Lowest level of a T-shaped junction of two quantum wells with 100 meV barriers

In this cross-section the outer rectangles reach to infinity. The inner column is 4 nm wide, and the inner row is 8 nm high.

 1   2   3
[4] [5] [6]
 7  [8]  9

Brackets mark the well material, with V = 0 and effective mass m = 0.06. Elsewhere V = 100 meV and m = 0.067. Bound the lowest level E of −∇·c∇ + V in the plane, where c = (38.1/m) meV·nm², and its binding energy below the continuum of the quantum wells. Where is the coarse lower bound's slack?

Bounds, including those on the binding energy, are rounded outwards (lower ones down, upper ones up). Gaps and binding energies come from the printed bounds.

In meV and nm, c = 635.0 in the well and 568.7 outside. Motion along any one column or row costs at least that line's one-dimensional lowest level ε.

line | well widths | ε ≥
column 1, 4, 7 | 8 nm | 33.8
column 2, 5, 8 | unbounded | 0
column 3, 6, 9 | 8 nm | 33.8
row 1, 2, 3 | no well | 100
row 4, 5, 6 | unbounded | 0
row 7, 8, 9 | 4 nm | 62.8

The outermost lines put the continuum's edge between 33.8493 and 33.8494. With ε as the potential along the other axis, and the smaller c throughout, the adiabatic bound is E ≥ 27.6 by columns and 29.3 by rows. Hard walls around an 8 nm strip give E ≤ 635.0×π²/64 ≤ 98.0, too high to show binding.

Hersch's method gives each shared border its own number p, and adds p∫ψ² over that border to the energy on one side and −p∫ψ² on the other, which changes nothing in total. Each rectangle then separates into intervals with these Robin coefficients at their ends (c∂ψ/∂n + pψ = 0), and E is at least the lowest rectangle's level. The table gives each interval's two coefficients and its ground state, with rounded constants and coordinates measured within the rectangle, and adds up the exact levels, each rounded down.

rectangle | x ends: ground state | y ends: ground state | level ≥
1 | (open, −15): exp(0.0264x) | (−195, open): exp(−0.343y) | 100 − 0.4 − 66.9 = 32.7
2 | (15, 15): cos(0.114x − 0.23) | (−205, open): exp(−0.360y) | 100 + 7.3 − 74.0 = 33.3
3 | (−15, open): exp(−0.0264x) | (−195, open): exp(−0.343y) | 100 − 0.4 − 66.9 = 32.7
4 | (open, −20): exp(0.0315x) | (175, 195): cos(0.227y − 0.88) | −0.7 + 32.7 = 32.0
5 | (20, 20): cos(0.124x − 0.25) | (65, 205): sin(0.191(8−y) + 0.53) | 9.7 + 23.1 = 32.8
6 | (−20, open): exp(−0.0315x) | (175, 195): cos(0.227y − 0.88) | −0.7 + 32.7 = 32.0
7 | (open, −85): exp(0.149x) | (open, −175): exp(0.308y) | 100 − 12.8 − 53.9 = 33.3
8 | (85, 85): cos(0.248x − 0.50) | (open, −65): exp(0.102y) | 38.9 − 6.7 = 32.2
9 | (−85, open): exp(−0.149x) | (open, −175): exp(0.308y) | 100 − 12.8 − 53.9 = 33.3

Hence E ≥ 32.0, set by rectangles 4 and 6. Subdividing tightens this. Each row below uses the optimal p on its grid for the lower bound, and Rayleigh–Ritz with piecewise biquadratic functions for the upper one. Those end in exponential tails.

parts per inner side | per open side | numbers p | lower | upper | gap/binding | time
1 | 1 | 12 | 32.33 | 34.08 | 230% | 8 ms
2 | 2 | 60 | 32.95 | 33.35 | 52% | 20 ms
4 | 4 | 264 | 33.069 | 33.106 | 4.9% | 0.2 s
8 | 8 | 1104 | 33.0826 | 33.0879 | 0.70% | 0.1 s
16 | 17 | 4900 | 33.0857 | 33.0869 | 0.16% | 0.8 s

It binds by 0.7624 to 0.7637 meV (the table divides by the first), where the adiabatic bound allows 4.6 and the certificate 1.9.

With undivided rectangles, the best p makes all 9 levels equal, and their Lagrange multipliers act as probabilities. On the best trial state the 9 inequalities have a total slack of 33.0869 − 32.33 ≈ 0.76. The shares, uncertified, are:

rectangle | multiplier | trial probability | slack
4, 6 (each) | 35.9% | 36.4% | 5.0%
5 | 8.8% | 10.0% | 9.8%
7, 9 (each) | 3.8% | 3.8% | 31.7%
1, 3 (each) | 3.0% | 3.1% | 0.3%
8 | 5.4% | 2.6% | 16.1%
2 | 0.5% | 0.7% | 0.1%
sum as rounded | 100.1% | 99.9% | 100.0%